Eight particles with a power-law potential in two dimensions: the lowest level of each permutation symmetry

Eight particles of equal mass move in the two-dimensional continuum at zero total momentum, with H = Σpᵢ²/2m + Σv(rᵢⱼ) over 28 pairs and v(r) = r^(5/2). Units are ħ = m = 1. Functions of their positions are sorted by Young diagrams, from the symmetric [8] to the antisymmetric [1,1,1,1,1,1,1,1]. Bound the bottom E of the spectrum for each diagram with at most four rows. Which orderings follow?

Bounds and ranges are rounded outwards (lower ends down, upper ends up). Gaps come from the printed numbers.

Pairs. At zero total momentum H is the sum over pairs of ap² + v with a = 2/8 (Hall–Post), so an even pair is above that operator's lowest even level, and an odd pair above its lowest odd one. These are at least 0.971 and 2.048. On average, even pairs outnumber odd ones by the diagram's content, Σ(column − row).
Stars. H is also half the sum, over each choice of a central particle, of the others moving independently around it in ap² + v with a = 1/7 (Lévy-Leblond). They must fill its levels as if each column of the diagram were one kind of fermion. Let Fₙ be the sum of the lowest n states; labels such as 1p count the levels within a partial wave. A column of length n then contributes [(8 − n)Fₙ + nFₙ₋₁]/2. The lowest states are at or above 0.712 (1s), 1.501 (1p ×2) and 2.333 (1d ×2).
diagram | content | even, odd pairs | pairs: E ≥
[8] | 28 | 28, 0 | 27.18
[7,1] | 20 | 24, 4 | 31.49
[6,2] | 14 | 21, 7 | 34.72
[6,1,1] | 12 | 20, 8 | 35.80
[5,3] | 10 | 19, 9 | 36.88
[5,2,1] | 7 | 17.5, 10.5 | 38.49
[5,1,1,1] | 4 | 16, 12 | 40.11
[4,4] | 8 | 18, 10 | 37.95
[4,3,1] | 4 | 16, 12 | 40.11
[4,2,2] | 2 | 15, 13 | 41.18
[4,2,1,1] | 0 | 14, 14 | 42.26
[3,3,2] | 0 | 14, 14 | 42.26
[3,3,1,1] | −2 | 13, 15 | 43.34
[3,2,2,1] | −4 | 12, 16 | 44.42
[2,2,2,2] | −8 | 10, 18 | 46.57
Stars beat pairs for none of these; for [2,2,2,2] they give 4 F₄ + 4 F₃ ≥ 39.04.

Upper bounds come from one determinant for each column, a product that has exactly that symmetry because the columns fill nested sets of oscillator orbitals, the lowest being exp(−r²/2s), filled in the order x, y, xx, xy, …. With Q quanta, their internal kinetic energy is (Q + 7)/2s, and their potential energy is a sum of Talmi integrals Iₖ, the means of v in the densities r²ᵏ exp(−r²/2s). As v is convex in r², any tangent α + λr² lies below it, and that solvable problem bounds E from the same side (envelope theory). The gap to the best lower bound is relative to the trial state's kinetic energy.
diagram | Q | ⟨V⟩ | s | E ≤ | envelope: E ≥ | gap
[8] | 0 | 28I₀ | 0.231 | 27.24 | 25.76 | 0.40%
[7,1] | 1 | 24I₀ + 4I₁ | 0.228 | 31.56 | 29.88 | 0.40%
[6,2] | 2 | (83/4)I₀ + (13/2)I₁ + (3/4)I₂ | 0.226 | 35.92 | 34.06 | 6.0%
[6,1,1] | 2 | 20I₀ + 8I₁ | 0.226 | 35.87 | 34.06 | 0.35%
[5,3] | 3 | (73/4)I₀ + (15/2)I₁ + (9/4)I₂ | 0.223 | 40.33 | 38.29 | 9.1%
[5,2,1] | 3 | 17I₀ + 10I₁ + I₂ | 0.224 | 40.25 | 38.29 | 7.9%
[5,1,1,1] | 4 | (31/2)I₀ + (45/4)I₁ − I₂ + (9/4)I₃ | 0.221 | 44.82 | 42.57 | 9.0%
[4,4] | 4 | (33/2)I₀ + 7I₁ + (9/2)I₂ | 0.221 | 44.78 | 42.57 | 8.9%
[4,3,1] | 4 | (59/4)I₀ + (21/2)I₁ + (11/4)I₂ | 0.222 | 44.67 | 42.57 | 8.5%
[4,2,2] | 4 | 14I₀ + 12I₁ + 2I₂ | 0.222 | 44.62 | 42.57 | 8.3%
[4,2,1,1] | 5 | (209/16)I₀ + (209/16)I₁ − (21/16)I₂ + (51/16)I₃ | 0.219 | 49.27 | 46.89 | 8.7%
[3,3,2] | 5 | 12I₀ + 12I₁ + 4I₂ | 0.22 | 49.05 | 46.89 | 7.9%
[3,3,1,1] | 6 | (91/8)I₀ + (107/8)I₁ − (7/8)I₂ + (33/8)I₃ | 0.218 | 53.76 | 51.25 | 8.4%
[3,2,2,1] | 6 | (83/8)I₀ + (117/8)I₁ − (3/8)I₂ + (27/8)I₃ | 0.218 | 53.66 | 51.25 | 8.1%
[2,2,2,2] | 8 | (489/64)I₀ + (255/16)I₁ − (37/32)I₂ + (63/16)I₃ + (105/64)I₄ | 0.215 | 62.83 | 60.08 | 7.9%

What follows. The bounds order 95 of the 105 pairs of diagrams, through chains of these steps: [8] is below [7,1]; [7,1] is below [6,2] and [6,1,1]; [6,2] and [6,1,1] are below [5,3] and [5,2,1]; [5,3] and [5,2,1] are below [5,1,1,1], [4,4], [4,3,1] and [4,2,2]; [5,1,1,1], [4,4], [4,3,1] and [4,2,2] are below [4,2,1,1] and [3,3,2]; [4,2,1,1] and [3,3,2] are below [3,3,1,1] and [3,2,2,1]; and more. Among them are [6,1,1] < [5,3], [6,1,1] < [4,4] and [5,2,1] < [4,4], where neither diagram comes from the other by moving boxes downwards. The step from [8] to [7,1] costs between 4.25 and 4.38.